Testing second-order perturbation theory for a quadratic-plus-quartic potential in two dimensions

(a) A particle in two dimensions has H = −∇² + V with V = r⁴/20 + 2r² (ħ²/2m = 1). E₀ is its lowest energy. Let C be the energy through second order in P = r⁴/20 + r². First order is too high and the second-order term is negative, which suggests E₀ ≥ C. Prove or refute this.
(b) As in (a), with V = r⁴/5 + 2r² and P = r⁴/5 + r².

Bounds are rounded outwards (lower ones down, upper ones up), and in the proof C is rounded towards E₀. Gaps and percentages come from the rounded numbers as printed.

(a) The ground state has no node, so work among radial states. Here ∇²ψ = ψ″ + ψ′/r, with weight r.

Without P the state is φ = e^(−r²/2), at energy 2. Averaging over the normalized φ², ⟨rⁿ⁺²⟩/⟨rⁿ⟩ = (n + 2)/2, so ⟨r²⟩ = 1, ⟨r⁴⟩ = 2, ⟨r⁶⟩ = 6 and ⟨r⁸⟩ = 24. Then the first order is ⟨r⁴/20 + r²⟩ = 1/10 + 1. The correction gφ solves −∇²g + 2rg′ = −r⁴/20 − r² + 11/10, and matching powers gives g = −r⁴/160 − 11r²/40. The second order is
  ⟨g(P − 11/10)⟩ = ⟨−r⁸/3200 − r⁶/50 − 429r⁴/1600 + 121r²/400⟩ = −3/400 − 3/25 − 429/800 + 121/400 = −289/800
so C = 2 + 11/10 − 289/800 = 2191/800 < 2.7388.

For real W(r), integrating ‖ψ′ + Wψ‖² by parts gives H = A†A + U, with A = d/dr + W and U = V + div W − W², where div W = W′ + W/r (it is enough to treat ψ that vanish near r = 0). As A†A ≥ 0, E₀ ≥ inf U, and a number lies under U if the difference can be written with no negative term. With W = ar, U = r⁴/20 + (2 − a²)r² + 2a, and inf U is largest near a = 1.44. For W = 17r/12,
  div W = 17/6 and W² = 289r²/144
  U = r⁴/20 − r²/144 + 17/6
  U − 8159/2880 = r⁴/20 − r²/144 + 1/2880 = (1/20)(r² − 1/12)² + r²/720 ≥ 0
so E₀ ≥ 8159/2880 > 2.8329. That exceeds C, so the claim is true here.

Upper bound. The mean energy of any trial state is at least E₀. The state ψ = e^(−ar²/2) has ⟨rⁿ⁺²⟩/⟨rⁿ⟩ = (n + 2)/(2a), and kinetic energy a. So ⟨H⟩ = a + 1/(10a²) + 2/a, which has a minimum near a = 1.46, and a = 23/16 gives E₀ ≤ 23/16 + 128/2645 + 32/23 < 2.8772.

So 2.8329 ≤ E₀ ≤ 2.8772, a gap of 1.5% of the zero-point energy. Numerically (uncertified) E₀ ≈ 2.87659. On the same scale the lower bound misses it by 1.5%, and the upper by 0.021%. C = 2.73875 lies below the numerical E₀ by 4.8% of that scale.

(b) Without P the state is φ = e^(−r²/2), at energy 2. Averaging over the normalized φ², ⟨rⁿ⁺²⟩/⟨rⁿ⟩ = (n + 2)/2, so ⟨r²⟩ = 1, ⟨r⁴⟩ = 2, ⟨r⁶⟩ = 6 and ⟨r⁸⟩ = 24. Then the first order is ⟨r⁴/5 + r²⟩ = 2/5 + 1 = 7/5. The correction gφ solves −∇²g + 2rg′ = −r⁴/5 − r² + 7/5, and matching powers gives g = −r⁴/40 − 7r²/20. The second order is
  ⟨g(P − 7/5)⟩ = ⟨−r⁸/200 − 19r⁶/200 − 63r⁴/200 + 49r²/100⟩ = −3/25 − 57/100 − 63/100 + 49/100 = −83/100
so C = 2 + 7/5 − 83/100 = 257/100 = 2.57.

With W = ar, U = r⁴/5 + (2 − a²)r² + 2a, and inf U is largest near a = 1.51. For W = 3r/2,
  div W = 3 and W² = 9r²/4
  U = r⁴/5 − r²/4 + 3
  U − 187/64 = r⁴/5 − r²/4 + 5/64 = (1/5)(r² − 5/8)² ≥ 0
so E₀ ≥ 187/64 > 2.9218. That exceeds C, so the claim is true here.

Upper bound. The state ψ = e^(−ar²/2) has ⟨rⁿ⁺²⟩/⟨rⁿ⟩ = (n + 2)/(2a), and kinetic energy a. So ⟨H⟩ = a + 2/(5a²) + 2/a, which has a minimum near a = 1.58, and a = 8/5 gives E₀ ≤ 8/5 + 5/32 + 5/4 = 481/160 < 3.0063.

So 2.9218 ≤ E₀ ≤ 3.0063, a gap of 2.8% of the zero-point energy. Numerically (uncertified) E₀ ≈ 3.00423. On the same scale the lower bound misses it by 2.7%, and the upper by 0.069%. C = 2.57 lies below the numerical E₀ by 14% of that scale.